Raising a lower bound for paired electrons, one operator at a time: 10 electrons in 8 orbitals of 2-azetidinone with its C2–N bond stretched to 1.80 Å

2-azetidinone (C₃H₅NO, SMILES O=C1CCN1, with its heavy atoms numbered from the left), with its C2–N bond stretched from 1.35 to 1.80 Å. Bond lengths in Å: C4–N 1.48; N–H10 1.01. We keep 10 electrons in 8 delocalized RHF/6-31G orbitals, named by their main parts, and freeze the other 28. Filled in the mean field: 1 = σ(N–H10) + σ(C4–N) + σ(C2–N) + sp(N), 2 = σ(N–H10) − σ(C4–N) − σ(C2–N) + p(O), 3 = σ(C4–N) − σ(C2–N) + p(O), 4 = σ(N–H10) + σ(C4–N) − σ(C2–N) − p(O) − sp(N), 5 = σ(C2–N) + p(O) − sp(N). Empty: 6 = σ*(C2–N), 7 = σ*(C4–N) − σ*(N–H10), 8 = σ*(C4–N) + σ*(N–H10).

We keep only the states in which every orbital is empty or holds a pair (seniority zero), so that each orbital is a pseudospin. Let b_p remove the pair from orbital p, and n_p = b_p†b_p. Operators on different orbitals commute, b_p b_p = 0 and b_p b_p† = 1 − n_p. Then H = Σ ε_p n_p + Σ_(p<q) [V_pq n_p n_q + K_pq (b_p†b_q + b_q†b_p)], where ε is the energy of a pair, V the repulsion of two pairs and K the exchange integral. It is defined by these rounded values, in millihartree, and any others are zero.
ε1 = −9639, ε2 = −8219, ε3 = −6871, ε4 = −7733, ε5 = −7731, ε6 = −6787, ε7 = −6540, ε8 = −6753
V12 = 1892, V13 = 1300, V14 = 1765, V15 = 1817, V16 = 1689, V17 = 2014, V18 = 2141, V23 = 1221, V24 = 1628, V25 = 1659, V26 = 1556, V27 = 1786, V28 = 1863, V34 = 1316, V35 = 1329, V36 = 1557, V37 = 1191, V38 = 1206, V45 = 1628, V46 = 1595, V47 = 1550, V48 = 1703, V56 = 1568, V57 = 1614, V58 = 1741, V67 = 1419, V68 = 1541, V78 = 1847
K12 = 119, K13 = 51, K14 = 75, K15 = 78, K16 = 48, K17 = 90, K18 = 54, K23 = 73, K24 = 38, K25 = 29, K26 = 29, K27 = 56, K28 = 121, K34 = 81, K35 = 70, K36 = 72, K37 = 33, K38 = 22, K45 = 73, K46 = 54, K47 = 36, K48 = 39, K56 = 84, K57 = 21, K58 = 16, K67 = 15, K68 = 18, K78 = 97

E₀ is the lowest energy of this H for 5 pairs. Leaving out states can only raise the energy, so a lower bound for this H is not one for the whole active space. ⟨H⟩ is linear in the moments, the expectation values of normal-ordered products. As H is real, we can take the state to be real, so that a product and its adjoint have the same moment. Minimizing ⟨H⟩ over all values of the moments that meet a chosen set of necessary conditions is a semidefinite program, and gives a lower bound (the moment or sum-of-squares hierarchy, or bootstrap).

The conditions that we impose are:
- Products of occupations have the moments of some probability distribution over determinants with 5 pairs. Any other moment has the box bounds ±0.5.
- The square O†O has ⟨O†O⟩ ≥ 0 for every real combination O of the operators in a chosen basis, so that their moment matrix ⟨A†B⟩ is positive semidefinite. The basis can hold products of b, b† and n on up to two orbitals. The matrix has a block for each change in the number of pairs: b (with nb), b† (with nb†), b†b (with 1, n and nn), bb and b†b†. A moment enters the program when it first appears in H or in a condition, so a larger basis can bring new unknowns. So we test a candidate on the known part of its matrix, leaving out the operators whose products with it are new moments.

This H is small enough to diagonalize, so we do that first. To make a trial state, we take the main kets of the exact lowest state, and optimize and round their amplitudes. This trial state, which we don't normalize, gives an upper bound. Its kets list the orbitals that hold a pair.
ψ = 500|1 2 3 4 5⟩ − 41|1 2 3 4 6⟩ − 31|1 3 4 5 8⟩ − 23|1 2 4 5 6⟩ − 21|1 2 3 5 6⟩ − 17|2 3 4 5 7⟩ − 13|1 3 4 5 7⟩ − 10|1 2 3 5 7⟩ − 10|1 2 3 5 8⟩ − 8|2 3 4 5 8⟩ − 7|2 3 4 5 6⟩ − 6|1 3 4 5 6⟩ − 6|1 2 4 5 7⟩ − 5|1 2 3 4 7⟩ − 3|1 2 3 4 8⟩ − 3|1 2 4 5 8⟩ + 3|1 3 4 6 8⟩ + 2|2 3 4 6 7⟩ + 2|1 3 5 6 8⟩ + 2|1 4 5 6 8⟩ + |1 2 3 6 7⟩ + |1 3 4 6 7⟩ + |2 4 5 6 7⟩ + |1 3 5 7 8⟩ + |3 4 5 7 8⟩
Its energy is U ≈ −24666.570, and its correlation energy, counted from its first ket, is 29. The orbitals hold 2.00, 1.99, 2.00, 1.99, 1.99, 0.02, 0.00 and 0.01 electrons. By the gap we mean U minus the lower bound, and by a gain or loss a rise or fall of the lower bound. We also use E₀ to judge our progress and decide when to stop.

We start with these operators in the basis:
Block b: b1, b2, b3, b4, b5, b6, b7, b8
Block b†: b1†, b2†, b3†, b4†, b5†, b6†, b7†, b8†
The bound is then −24668.015.

At each step we look for single operators or small groups that would rule out the current minimizer, and shortlist them, mainly by cheap estimates that use ψ. We try each candidate by solving again, and keep the one that raises the bound most per operator. Those that we show or work through are picked afterwards: the winner, and a sample that favours large gains and violations. Choices are made before rounding, and ties or very near ties are broken arbitrarily. Gains, losses and computed bounds follow from the rounded gaps, so a very small gain or loss shows as zero. Moments, matrix entries, weights and other diagnostics are each rounded from unrounded values, so they can disagree in the last digits, or show as zero when small. Numbers are computed in floating point unless they are called proved. Proved bounds are rounded outwards, and the windows between them come from the printed numbers, as do percentages. By the minimizer we mean the optimal moments, taken near their analytic centre if they aren't unique.

The dual solution is a certificate: it writes ⟨H⟩ as the bound plus nonnegative terms, such as weighted squares. A term's slack is its value in ψ, so the slacks add up to the gap and show where the bound, or ψ, falls short. In a tight certificate, an operator's square can therefore have a large weight only if the operator nearly annihilates ψ. A certificate's split into squares isn't unique, so squares that we quote in different places can come from different splits. If a square averages to −v at the minimizer, forcing it up to zero should raise the bound by about kv²/2, where k is its stiffness. A new operator often gains more than that, since it allows other squares too. One extra solve gives the stiffness of every square: 1/k = gᵀ(∇²Φ)⁻¹g, where g is the gradient of that average with respect to the independent moments, and Φ = −μ Σ log det is the interior-point solver's barrier, summed over the blocks and scalar inequalities, at the central path's point with μ = gap/200.

Step 1. The gap is 1.445. We try 22 candidates, and show 9.
Slack in each block or other part of the certificate, leaving out any that rounds to zero: determinants 1.16, b 0.04, b† 0.25.
(a) The minimizer has ⟨n6n7⟩ = 0.0031 (0.0000 in ψ), ⟨n6⟩ = 0.011, ⟨n7⟩ = 0.0031 and ⟨b6†b7⟩ = 0.0037. For O = n7b6† − 0.4 n6b7†,
⟨O†O⟩ = [⟨n7⟩ − ⟨n6n7⟩] + 0.16[⟨n6⟩ − ⟨n6n7⟩] − 0.8⟨b6†b7⟩ = 0.00000 + 0.00126 − 0.00296 = −0.00170, against 0.0018 in ψ.
Adding n6b7† and n7b6† would bring in 12 new moments, and give the enlarged matrix the lowest eigenvalue −0.0014, whose eigenvector's square has stiffness 240000, which suggests a gain of 0.24. They gain 0.143, and separately they gain 0.000 and 0.001.
(b) The minimizer has ⟨n6n7⟩ = 0.00307 (0.0000 in ψ). For O = b7 − 0.8 n6b7 − 0.3 b6,
⟨O†O⟩ = ⟨n7⟩ + 0.64⟨n6n7⟩ + 0.09⟨n6⟩ − 1.6⟨n6n7⟩ − 0.6⟨b6†b7⟩ = 0.00310 + 0.00196 + 0.00099 − 0.00491 − 0.00222 = −0.00108, against 0.0016 in ψ.
Adding n6b7 would bring in 6 new moments, and give eigenvalue −0.00063 and stiffness 980000, so we expect 0.19. It gains 0.118.
Gains from other candidates: n6, b6†b8 and n6n8 → 0.104; n1b2† and n2b1† → 0.109; n2b1† → 0.095; n5b1† → 0.001; n8b2† → 0.007; n7b4† → 0.010; n7b8† and n8b7† → 0.098.
We keep n6b7.

Step 2. The gap is 1.327. We try 30 candidates, and show 8.
Terms with most slack, taking at most one from each block: 97⟨n1n3n4n5n8⟩ has 0.37; the square of n6b7 − 0.71 b7 + 0.36 b8 + 0.35 b6 + … with weight 102 has 0.18; 148⟨n2n3n4n5n7⟩ has 0.17.
(a) The minimizer has ⟨n6b1†b7⟩ = −0.032 (0.000 in ψ; coefficient 0 in ⟨H⟩), ⟨n7⟩ = 0.003, ⟨n1n6⟩ = 0.009 and ⟨n1n7⟩ = 0.001. For O = b1†b7 + 0.9 n1n6,
⟨O†O⟩ = [⟨n7⟩ − ⟨n1n7⟩] + 0.81⟨n1n6⟩ + 1.8⟨n6b1†b7⟩ = 0.002 + 0.007 − 0.058 = −0.049, against 0.0090 in ψ.
Adding b1†b7 and n1n6 would give eigenvalue −0.026 and stiffness 480, so we expect 0.16. They gain 0.115.
(b) The minimizer has ⟨n1⟩ = 0.998, ⟨n6⟩ = 0.011 and ⟨n6n7⟩ = 0.002. For O = b1† + 0.9 n6b7†,
⟨O†O⟩ = [1 − ⟨n1⟩] + 0.81[⟨n6⟩ − ⟨n6n7⟩] + 1.8⟨n6b1†b7⟩ = 0.002 + 0.007 − 0.058 = −0.049, against 0.010 in ψ.
Adding n6b7† would give eigenvalue −0.039 and stiffness 1700, so we expect 1.3. It gains 0.285.
(c) The minimizer has ⟨n6b2†b7⟩ = −0.024 (0.000 in ψ; coefficient 0 in ⟨H⟩) and ⟨n2n6⟩ = 0.007. For O = n6b7 + 0.9 n6b2,
⟨O†O⟩ = ⟨n6n7⟩ + 0.81⟨n2n6⟩ + 1.8⟨n6b2†b7⟩ = 0.002 + 0.006 − 0.043 = −0.035, against 0.0083 in ψ.
Adding n6b2 would bring in 5 new moments, and give eigenvalue −0.028 and stiffness 160, so we expect 0.063. It gains 0.063.
Gains from other candidates: b1†b7 and n6 → 0.113; n6b1 → 0.121; n6b5 → 0.056; n2b1† → 0.094; b1b6 and b6b7 → 0.121.
We keep n6b7†. The new certificate has n6b7† in the square of b1† + 0.77 b2† + 0.64 b4† + 0.005 n6b7† + …, with weight 720.

Step 3. The gap is 1.042. We try 26 candidates, and show 12.
(a) The minimizer has ⟨b3†b7⟩ = −0.016 (−0.012 in ψ; coefficient 66 in ⟨H⟩, counting every term with this moment). For A = b3†, B = n6b3† and C = b7†,
⟨A†A⟩ = 1 − ⟨n3⟩ = 0.00233
⟨A†B⟩ = ⟨n6⟩ − ⟨n3n6⟩ = 0.00233, ⟨B†B⟩ = ⟨n6⟩ − ⟨n3n6⟩ = 0.00233
⟨A†C⟩ = ⟨b3†b7⟩ = −0.0157, ⟨B†C⟩ = ⟨n6b3†b7⟩ = −0.0003, ⟨C†C⟩ = 1 − ⟨n7⟩ = 1.00
So O = A − 0.9B + 0.02C has ⟨O†O⟩ = −0.00019, against 0.00013 in ψ.
Adding n6b3† would bring in 5 new moments, and give eigenvalue −0.00014 and stiffness 7200000, so we expect 0.071. It gains 0.087.
(b) The minimizer has ⟨n6n8⟩ = 0.00339 (0.0001 in ψ), ⟨n7⟩ = 0.0027, ⟨n8⟩ = 0.0051, ⟨b7†b8⟩ = 0.0029 and ⟨n6b7†b8⟩ = 0.0000. For O = b8 − 0.9 b7 − 0.9 n6b8,
⟨O†O⟩ = ⟨n8⟩ + 0.81⟨n7⟩ + 0.81⟨n6n8⟩ − 1.8⟨b7†b8⟩ − 1.8⟨n6n8⟩ + 1.62⟨n6b7†b8⟩ = 0.00510 + 0.00219 + 0.00275 − 0.00522 − 0.00610 + 0.00000 = −0.00128, against 0.0017 in ψ.
Adding n6b8 would bring in 5 new moments, and give eigenvalue −0.00050 and stiffness 610000, so we expect 0.076. It gains 0.109.
Gains from other candidates: the constant and b4†b7 → 0.048; n1, b1†b2 and n1n2 → 0.055; n4 and b4†b7 → 0.049; n4b7 → 0.058; n5b7 → 0.006; n2b1† → 0.048; n6b5† → 0.006; n7b5† → 0.003; n7b8† and n8b7† → 0.107; b3†b6† and b6†b7† → 0.087.
We keep n6b8.

Step 4. The gap is 0.933. We try 30 candidates, and show 11.
Terms with most slack: 188⟨n2n3n4n5n7⟩ has 0.21; the square of n6b7 − 0.91 n6b8 + 0.88 b8 − 0.87 b7 + … with weight 115 has 0.16.
(a) The minimizer has ⟨n6b2†b8⟩ = −0.040 (0.00 in ψ; coefficient 0 in ⟨H⟩), ⟨n2n6⟩ = 0.01 and ⟨n6n8⟩ = 0.002. For O = n6b8 + 0.9 n6b2,
⟨O†O⟩ = ⟨n6n8⟩ + 0.81⟨n2n6⟩ + 1.8⟨n6b2†b8⟩ = 0.002 + 0.008 − 0.072 = −0.062, against 0.0072 in ψ.
Adding n6b2 would bring in 4 new moments, and give eigenvalue −0.050 and stiffness 360, so we expect 0.45. It gains 0.165.
(b) The minimizer has ⟨n7n8⟩ = 0.00192 (0.0000 in ψ), ⟨n6n8⟩ = 0.0022 (0.0001 in ψ), ⟨n7⟩ = 0.0028, ⟨n8⟩ = 0.0048, ⟨b7†b8⟩ = 0.0027 and ⟨n6b7†b8⟩ = 0.0001. For O = b7 − 0.8 n8b7 − 0.7 b8 + 0.5 n6b8,
⟨O†O⟩ = ⟨n7⟩ + 0.64⟨n7n8⟩ + 0.49⟨n8⟩ + 0.25⟨n6n8⟩ − 1.6⟨n7n8⟩ − 1.4⟨b7†b8⟩ + ⟨n6b7†b8⟩ − 0.7⟨n6n8⟩ = 0.00693 (diagonal) − 0.00829 (cross terms) = −0.00136, against 0.0010 in ψ.
Adding n8b7 would bring in 6 new moments, and give eigenvalue −0.00060 and stiffness 1500000, so we expect 0.27. It gains 0.229.
(c) The minimizer has ⟨n6⟩ = 0.011 and ⟨n2n6⟩ = 0.010. For O = b2†b6 + 0.9 b8†b6,
⟨O†O⟩ = [⟨n6⟩ − ⟨n2n6⟩] + 0.81[⟨n6⟩ − ⟨n6n8⟩] + 1.8⟨n6b2†b8⟩ = 0.001 + 0.007 − 0.072 = −0.064, against 0.0074 in ψ.
Adding b2†b6 and b8†b6 would give eigenvalue −0.035 and stiffness 760, so we expect 0.47. They gain 0.165.
Gains from other candidates: b2†b8 and n2n6 → 0.135; n1b6 → 0.048; n6b1 → 0.084; n7b8 → 0.168; n6b2† → 0.047; n7b4† → 0.050; n6b8† → 0.185; b2b6 and b6b8 → 0.165.
We keep n8b7. The new certificate has n8b7 in the square of b7 − 0.99 n8b7 − 0.84 b8 + 0.81 n6b8 + …, with weight 138.

Step 5. The gap is 0.704. We try 32 candidates, and show 10.
(a) The minimizer has ⟨n6b2†b8⟩ = −0.030 (−0.001 in ψ; coefficient 0 in ⟨H⟩), ⟨n2n6⟩ = 0.010 and ⟨n6n8⟩ = 0.002. For O = n6b8 + 0.9 n6b2,
⟨O†O⟩ = ⟨n6n8⟩ + 0.81⟨n2n6⟩ + 1.8⟨n6b2†b8⟩ = 0.002 + 0.008 − 0.054 = −0.044, against 0.0072 in ψ.
Adding n6b2 would bring in 5 new moments, and give eigenvalue −0.036 and stiffness 76, so we expect 0.049. It gains 0.039.
(b) The minimizer has ⟨n2n8⟩ = 0.0021 (0.0007 in ψ), ⟨n2⟩ = 1.00, ⟨n8⟩ = 0.0048 and ⟨b2†b8⟩ = −0.064. For O = b2†b8 + 0.06 n2,
⟨O†O⟩ = [⟨n8⟩ − ⟨n2n8⟩] + 0.0036⟨n2⟩ + 0.12⟨b2†b8⟩ = 0.00270 + 0.00360 − 0.00768 = −0.00138, against 0.00001 in ψ.
Adding n2 and b2†b8 would give eigenvalue −0.0014 and stiffness 120000, so we expect 0.12. They gain 0.061.
Gains from other candidates: n3b7 → 0.087; n4b7 → 0.059; n8b1 → 0.000; n6b2†, n8b2† and n6b8† → 0.217; n8b2† → 0.070; n6b3† → 0.096; n6b8† → 0.051; b3†b6† and b6†b7† → 0.096.
We keep n6b3†.

Step 6. The gap is 0.608. We try 32 candidates, and show 12.
Slack by part: determinants 0.23, b 0.19, b† 0.19.
Terms with most slack: the square of n8b7 − 0.99 b7 − 0.82 n6b8 + 0.78 b8 + … with weight 133 has 0.16; the square of b1† + 0.59 b4† + 0.57 b3† + 0.47 b2† + … with weight 870 has 0.09.
(a) The minimizer has ⟨n2n8⟩ = 0.00195 (0.0007 in ψ), ⟨n2⟩ = 1.00, ⟨n8⟩ = 0.0048 and ⟨b2†b8⟩ = −0.064. For O = b8 − 0.7 n2b8 + 0.06 b2,
⟨O†O⟩ = ⟨n8⟩ + 0.49⟨n2n8⟩ + 0.0036⟨n2⟩ − 1.4⟨n2n8⟩ + 0.12⟨b2†b8⟩ = 0.00480 + 0.00096 + 0.00360 − 0.00273 − 0.00768 = −0.00105, against 0.00008 in ψ.
Adding n2b8 would bring in 7 new moments, and give eigenvalue −0.0010 and stiffness 140000, so we expect 0.070. It gains 0.074.
(b) The minimizer has ⟨n4n6⟩ = 0.0083 (0.0091 in ψ). For A = b4†b6† and B = b6†b7†,
⟨A†A⟩ = 1 − ⟨n4⟩ − ⟨n6⟩ + ⟨n4n6⟩ = 0
⟨A†B⟩ = ⟨b4†b7⟩ − ⟨n6b4†b7⟩ = −0.022, ⟨B†B⟩ = 1 − ⟨n6⟩ − ⟨n7⟩ + ⟨n6n7⟩ = 0.99
So O = A + 0.02B has ⟨O†O⟩ = −0.00048, against 0.00039 in ψ.
Adding b4†b6† and b6†b7† would give eigenvalue −0.00048 and stiffness 640000, so we expect 0.074. They gain 0.031.
(c) The minimizer has ⟨n6b2†b8⟩ = −0.030 (−0.001 in ψ; coefficient 0 in ⟨H⟩), ⟨n2⟩ = 0.995, ⟨n6⟩ = 0.011 and ⟨n6n8⟩ = 0.002. For O = b2† + 0.9 n6b8†,
⟨O†O⟩ = [1 − ⟨n2⟩] + 0.81[⟨n6⟩ − ⟨n6n8⟩] + 1.8⟨n6b2†b8⟩ = 0.005 + 0.007 − 0.054 = −0.042, against 0.012 in ψ.
Adding n6b8† would give eigenvalue −0.033 and stiffness 170, so we expect 0.093. It gains 0.066.
Gains from other candidates: b2†b6 and b8†b6 → 0.043; n4 and b4†b7 → 0.052; n1b7 → 0.031; n4b7 → 0.061; n6b2 → 0.051; n6b3 → 0.015; n6b1† → 0.037; n8b2† → 0.061; n7b4† → 0.052.
We keep n2b8.

Step 7. The gap is 0.534. We try 29 candidates, and show 9.
add | lowest eigenvector of the enlarged matrix | eigenvalue −v | eigenvector's square in ψ | k | kv²/2 | gain
b1†b8, n6, b7†b8 | 0.7 b1†b8 + 0.6 b7†b8 − 0.4 n6 | −0.018 | 0.0028 | 680 | 0.11 | 0.093
n2b1 | 0.7 b8 + 0.5 b1 − 0.5 n2b1 + 0.04 b2 + … | −0.010 | 0.0014 | 940 | 0.047 | 0.025
n6b2 | 0.7 n6b2 + 0.5 n6b8 + 0.5 b8 + 0.04 b2 + … | −0.028 | 0.0042 | 78 | 0.031 | 0.029
n8b5 | 0.7 n8b5 + 0.6 n8b7 + 0.5 b7 − 0.1 b8 + … | −0.0071 | 0.0024 | 83 | 0.002 | 0.001
n2b8† | 0.6 b1† + 0.5 b8† − 0.5 n2b8† + 0.2 b3† + … | −0.012 | 0.0003 | 1200 | 0.086 | 0.066
n6b4† | 0.8 b4† − 0.5 n6b4† + 0.1 n6b3† + 0.1 b3† + … | −0.00063 | 0.000024 | 130000 | 0.026 | 0.043
n6b8† | 0.6 n6b8† + 0.6 b2† − 0.4 b1† + 0.2 b3† + … | −0.024 | 0.0042 | 120 | 0.035 | 0.039
n8b7† | 0.7 n8b7† + 0.5 b1† + 0.4 b3† + 0.2 b5† + … | −0.020 | 0.0021 | 180 | 0.036 | 0.044
b2b6, b6b8 | 0.8 b6b8 + 0.6 b2b6 | −0.018 | 0.0036 | 170 | 0.028 | 0.023
We keep n2b8†.

Step 8. The gap is 0.468. We try 31 candidates, and show 9.
(a) The minimizer has ⟨n6b2†b8⟩ = −0.031 (−0.001 in ψ; coefficient 0 in ⟨H⟩), ⟨n6⟩ = 0.011, ⟨n2n6⟩ = 0.009 and ⟨n6n8⟩ = 0.002. For O = b2†b6 + 0.9 b8†b6,
⟨O†O⟩ = [⟨n6⟩ − ⟨n2n6⟩] + 0.81[⟨n6⟩ − ⟨n6n8⟩] + 1.8⟨n6b2†b8⟩ = 0.002 + 0.007 − 0.056 = −0.047, against 0.0074 in ψ.
Adding b2†b6 and b8†b6 would give eigenvalue −0.025 and stiffness 310, so we expect 0.10. They gain 0.075.
(b) For O = n6b8 + 0.9 n6b2,
⟨O†O⟩ = ⟨n6n8⟩ + 0.81⟨n2n6⟩ + 1.8⟨n6b2†b8⟩ = 0.002 + 0.007 − 0.056 = −0.047, against 0.0072 in ψ.
Adding n6b2 would bring in 4 new moments, and give eigenvalue −0.038 and stiffness 150, so we expect 0.11. It gains 0.078.
(c) The minimizer has ⟨n2⟩ = 0.995. For O = b2† + 0.9 n6b8†,
⟨O†O⟩ = [1 − ⟨n2⟩] + 0.81[⟨n6⟩ − ⟨n6n8⟩] + 1.8⟨n6b2†b8⟩ = 0.005 + 0.007 − 0.056 = −0.044, against 0.012 in ψ.
Adding n6b8† would give eigenvalue −0.036 and stiffness 150, so we expect 0.10. It gains 0.088.
Gains from other candidates: b2†b8 and n6 → 0.052; b2†b8 and n2n6 → 0.052; n6b3 → 0.015; n6b1† → 0.068; n6b5† → 0.047; b2b6 and b6b8 → 0.074.
We keep n6b8†.

Step 9. The gap is 0.380. We try 30 candidates, and show 7.
Terms with most slack: the square of b1† + 0.49 b3† + 0.45 b2† + 0.4 b4† + … with weight 1060 has 0.08; 279⟨n2n3n4n5n6⟩ has 0.05.
add | eigenvector | −v | in ψ | k | kv²/2 | gain
n4, b4†b8 | b4†b8 + 0.023 n4 | −0.00050 | 0.000031 | 820000 | 0.10 | 0.028
n4b8 | 0.6 n4b8 − 0.6 b8 − 0.5 n2b8 + 0.2 n8b7 + … | −0.00049 | 0.00011 | 720000 | 0.086 | 0.036
n8b1 | 0.7 n8b1 + 0.5 n8b7 + 0.5 b7 − 0.04 b8 + … | −0.022 | 0.0023 | 310 | 0.075 | 0.046
n6b4† | 0.9 b4† − 0.5 n6b4† + … | −0.00054 | 0.000010 | 1500000 | 0.22 | 0.080
n6b5† | 0.8 n6b5† + 0.5 b5† + 0.1 b6† + … | −0.00073 | 0.000020 | 160000 | 0.043 | 0.026
n8b7† | 0.7 n8b7† + 0.6 b1† − 0.4 b4† + 0.2 b3† + … | −0.019 | 0.0021 | 680 | 0.12 | 0.066
b4†b6†, b6†b7†, b6†b8† | b4†b6† + 0.023 b6†b8† + 0.019 b6†b7† | −0.00087 | 0.000011 | 580000 | 0.22 | 0.080
We keep n6b4†. The new certificate has n6b4† in the square of n6b4† − 0.93 n6b3† − 0.67 b4† + 0.46 b3† + …, with weight 817.

Step 10. The gap is 0.300. We try 30 candidates, and show 8.
(a) The minimizer has ⟨n8b1†b7⟩ = −0.017 (0.000 in ψ; coefficient 0 in ⟨H⟩), ⟨n1n8⟩ = 0.004 and ⟨n7n8⟩ = 0.001. For O = n8b7 + 0.9 n8b1,
⟨O†O⟩ = ⟨n7n8⟩ + 0.81⟨n1n8⟩ + 1.8⟨n8b1†b7⟩ = 0.001 + 0.003 − 0.031 = −0.027, against 0.0033 in ψ.
Adding n8b1 would bring in 6 new moments, and give eigenvalue −0.021 and stiffness 290, so we expect 0.064. It gains 0.046.
(b) The minimizer has ⟨n1⟩ = 0.998 and ⟨n8⟩ = 0.005. For O = b1† + 0.9 n8b7†,
⟨O†O⟩ = [1 − ⟨n1⟩] + 0.81[⟨n8⟩ − ⟨n7n8⟩] + 1.8⟨n8b1†b7⟩ = 0.002 + 0.003 − 0.031 = −0.026, against 0.0051 in ψ.
Adding n8b7† would bring in the new moments ⟨n6n8b3†b7⟩ and ⟨n6n8b4†b7⟩, and give eigenvalue −0.019 and stiffness 570, so we expect 0.10. It gains 0.075.
(c) The minimizer has ⟨n7⟩ = 0.003 and ⟨n1n7⟩ = 0.001. For O = b1†b7 + 0.9 n8,
⟨O†O⟩ = [⟨n7⟩ − ⟨n1n7⟩] + 0.81⟨n8⟩ + 1.8⟨n8b1†b7⟩ = 0.002 + 0.004 − 0.031 = −0.025, against 0.0046 in ψ.
Adding b1†b7 and n8 would give eigenvalue −0.014 and stiffness 590, so we expect 0.058. They gain 0.038.
Gains from other candidates: b1†b7 and n1n8 → 0.039; b1†b8 and b7†b8 → 0.045; n8b3 → 0.004; n8b4 → 0.018; b1b8 and b7b8 → 0.046.
We keep n8b7†.

Step 11. The gap is 0.225. We try 28 candidates, and show 9.
Slack by part: determinants 0.065, b 0.027, b† 0.133.
Terms with most slack: the square of b1† + 0.76 b4† + 0.74 b3† + 0.46 b5† + … with weight 669 has 0.08; the square of b7 + 0.92 b8 − 0.45 n8b7 − 0.33 n6b7 + … with weight 152 has 0.022; 97⟨n2n3n4n5n6⟩ has 0.019.
add | eigenvector | −v | in ψ | k | kv²/2 | gain
n4, b4†b7 | b4†b7 + 0.02 n4 | −0.00034 | 0.000003 | 360000 | 0.021 | 0.009
n4b7 | 0.7 b7 − 0.7 n4b7 + … | −0.00017 | 0.000006 | 1300000 | 0.019 | 0.009
n5b7 | 0.7 b7 − 0.7 n5b7 − 0.05 n8b7 − 0.03 n6b7 + … | −0.000079 | 0.000015 | 8500000 | 0.027 | 0.023
n6b4 | 0.8 b6 − 0.4 n2b8 + 0.2 n6b7 − 0.06 n6b4 + … | −0.000017 | 0.000058 | 19000000 | 0.003 | 0.001
n6b2† | 0.8 n6b2† + 0.5 b2† + 0.06 n2b8† + 0.06 n6b8† + … | −0.00018 | 0.000021 | 390000 | 0.006 | 0.005
n7b4† | 0.9 n7b4† + 0.3 b4† − 0.2 n6b4† + … | −0.00043 | 0.000042 | 190000 | 0.018 | 0.009
n6b5† | 0.8 b5† − 0.5 n6b5† + 0.03 b6† + … | −0.00013 | 0.000008 | 6500000 | 0.055 | 0.033
n7b5† | n7b5† + … | −0.00016 | 0.000038 | 1800000 | 0.023 | 0.010
b3†b6†, b5†b6† | 0.8 b5†b6† − 0.5 b3†b6† | −0.00012 | 0.000007 | 9500000 | 0.068 | 0.033
We keep n6b5†.

With 11 operators added, the bound is −24666.762 and the gap is 0.192. We stop here, because little is left to gain in this way.

Gains from completing one block: b†b → 0.077; b → 0.070; b† → 0.076; bb → 0.000; b†b† → 0.007.
Putting every allowed operator into the basis would leave a gap of 0.115.

To see which of the first 10 choices still matter, we take each out of the final basis in turn:
operators | gain when added | loss if removed now
n6b7 | 0.118 | 0.312
n6b7† | 0.285 | 0.051
n6b8 | 0.109 | 0.422
n8b7 | 0.229 | 0.292
n6b3† | 0.096 | 0.145
n2b8 | 0.074 | 0.105
n2b8† | 0.066 | 0.020
n6b8† | 0.088 | 0.135
n6b4† | 0.080 | 0.100
n8b7† | 0.075 | 0.074

The sum-of-squares certificate for the conditions that we chose, rounded to rational numbers and verified in exact arithmetic, proves E₀ ≥ −24666.763. These are some of its main squares:
weight | operator | slack
2235 | b1† + 0.05 b2† + 0.04 b7† + 0.03 b5† + … | 0.038
1897 | b3† − 0.32 n6b3† + 0.04 b4† + 0.04 b2† + … | 0.020
1522 | n6b5† − 0.56 b5† − 0.44 n6b4† + 0.22 b4† + … | 0.004
1409 | b2† + 0.13 n2b8† − 0.07 b8† + 0.03 b7† + … | 0.018
1149 | b4† − 0.26 n6b4† + 0.22 b5† + 0.05 b6† + … | 0.025
528 | b5† + 0.09 b6† + 0.05 n6b4† + 0.03 n6b3† + … | 0.010
To see why b1† and b7† go together, note that b1†|2 3 4 5 7⟩ = b7†|1 2 3 4 5⟩. These kets have amplitudes −17 and 500 in ψ, so they cancel in b1† + 0.034 b7†. Its square averages to 0.00045 in ψ, against 0.0016 for b1† alone.
Note that b2†|1 3 4 5 8⟩ = n2b8†|1 2 3 4 5⟩. These kets have amplitudes −31 and 500 in ψ, so they cancel in b2† + 0.062 n2b8†. Its square averages to 0.00082 in ψ, against 0.0047 for b2† alone.
Note that b4†|1 2 3 5 6⟩ = b6†|1 2 3 4 5⟩. These kets have amplitudes −21 and 500 in ψ, so they cancel in b4† + 0.042 b6†. Its square averages to 0.00080 in ψ, against 0.0025 for b4† alone.

With the trial state, we have proved −24666.763 ≤ E₀ ≤ −24666.570, a window of 0.193, or 0.67% of ψ's correlation energy. Our earlier diagonalization gave E₀ ≈ −24666.685, so the lower bound is off by 0.078 and the upper by 0.115.